Gap between bands −3 and −2 of a Dirac cone in a rectangular superlattice with plane group p2gg

In the infinite plane, H = σ·p + U + mσz with p = −i∇ and

U = C₁ − 0.6 C₂
m = 0.5
C₁ = cos x cos y
C₂ = sin 2x sin y

The coordinates are the phases of the reciprocal basis vectors b₁ and b₂, the second anticlockwise of the first, and energies are in units of ħ|b₁| times the cone's velocity. Reciprocal vectors G = (h, j) have integer entries, and |G|² = h² + 1.5j². Number the bands in order as …, −1, 1, …, continuing from the bare cones. Bound Δ = min E₋₂(k) − max E₋₃(k).

Bounds, including those on ‖W‖ and |k| below, are rounded outwards (lower ones down, upper ones up). Percentages and bounds on Δ come from the printed numbers.

Subdivision bounds the two entries of W = U + mσz: −0.52 ≤ 0.5 + C₁ − 0.6 C₂ ≤ 1.52 and −1.52 ≤ −0.5 + C₁ − 0.6 C₂ ≤ 0.52. So ‖W‖ ≤ 1.52.

H has no lowest level, so a truncated matrix A gives no bound by itself. In the window |E| < 1.3, and for |k| ≤ 0.791, an omitted wave keeps a margin d = |G| − 0.791 − 1.52 − 1.3. If every d is positive, the omitted block of H − E has an inverse between ±1/d, even while W is being switched on. So by the Schur complement, with N states kept, bands −3 and −2 lie between levels N/2 − 2 and N/2 − 1 of A − R and the same levels of A + R, where R = Σ W|p⟩⟨p|W/d over the omitted states. A bound counts only if it falls inside the window. Where a coarse search puts the edges:

states | least d | E₋₃ at S, in A | certified | E₋₂ at Γ, in A | certified
18 | (√4 − 0.791) − 2.82 ≈ −1.61 | −1.0243 | no bound | −0.8770 | no bound
42 | (√9 − 0.791) − 2.82 ≈ −0.61 | −0.9390 | no bound | −0.8027 | no bound
102 | (√22 − 0.791) − 2.82 ≈ 1.08 | −0.9210 | [−0.9226, −0.9171] | −0.7821 | [−0.7851, −0.7789]
166 | (√33 − 0.791) − 2.82 ≈ 2.13 | −0.92045 | [−0.92051, −0.92037] | −0.78122 | [−0.78126, −0.78118]

In A, E₋₃ is too low with 18, 42 or 102 states, and E₋₂ is too low with 18, 42 or 102 states. The lattice's symmetries, with the spin turned to match and time reversed for each reflection, leave 1/4 of the zone, a quadrilateral with corners Γ = (0, 0), X = (1/2, 0), Y = (0, 1/2) and S = (1/2, 1/2).

k | bare cones | E₋₃ | E₋₂
Γ | −1.00, −1.00 | [−0.946, −0.945] | [−0.782, −0.781]
X | −1.32, −0.50 | [−1.114, −1.113] | [−0.563, −0.562]
Y | −1.17, −0.61 | [−1.077, −1.076] | [−0.625, −0.624]
S | −0.79, −0.79 | [−0.921, −0.920] | [−0.686, −0.685]

A is affine in k. On a triangle, the top Ritz value of A + R in the centre's states up to band −3 is convex, and so greatest at a corner. Six triangles give E₋₃ ≤ −0.866:

corners | top Ritz value there
Γ, Y, (1/4, 1/4) | −0.894, −1.005, −0.942
Γ, X, (1/4, 1/4) | −0.891, −1.080, −0.950
(1/4, 1/4), Y, (1/4, 1/2) | −0.907, −1.061, −0.980
(1/4, 1/4), (1/4, 1/2), S | −0.939, −0.958, −0.872
(1/4, 1/4), X, (1/2, 1/4) | −0.939, −1.099, −1.012
(1/4, 1/4), (1/2, 1/4), S | −0.953, −1.000, −0.866

For E₋₂, add to A − R a large multiple of the projector on the centre's states up to band −3. By its rank, the least eigenvalue is still at most the level that bounds E₋₂. That is concave, and so least at a corner. Six triangles give E₋₂ ≥ −0.818:

corners | least eigenvalue there
Γ, (0, 1/4), (1/4, 1/4) | −0.813, −0.771, −0.736
Γ, (1/4, 0), (1/4, 1/4) | −0.818, −0.712, −0.731
(0, 1/4), Y, (1/4, 1/4) | −0.760, −0.662, −0.765
(1/4, 0), X, (1/4, 1/4) | −0.705, −0.575, −0.742
(1/4, 1/4), Y, S | −0.762, −0.668, −0.742
(1/4, 1/4), X, S | −0.734, −0.589, −0.753

Conversely, E₋₃ ≥ −0.92051 at S and E₋₂ ≤ −0.78118 at Γ, so Δ ≤ 0.13933. The slack is the distance to that, as a share of its size. Now bisect the worst cell repeatedly, each half keeping its parent's bound if that is better.

triangles | max E₋₃ ≤ | min E₋₂ ≥ | Δ ≥ | slack | time
6 + 6 | −0.866 | −0.818 | 0.048 | 66% | 0.6 s
24 + 24 | −0.9184 | −0.7815 | 0.1369 | 1.7% | 2.5 s
100 + 24 | −0.92037 | −0.78150 | 0.13887 | 0.33% | 6.2 s

So 0.13887 ≤ Δ ≤ 0.13933. Discarding the cells whose bounds rule them out puts the minimum within 0.077 of Γ, up to symmetry.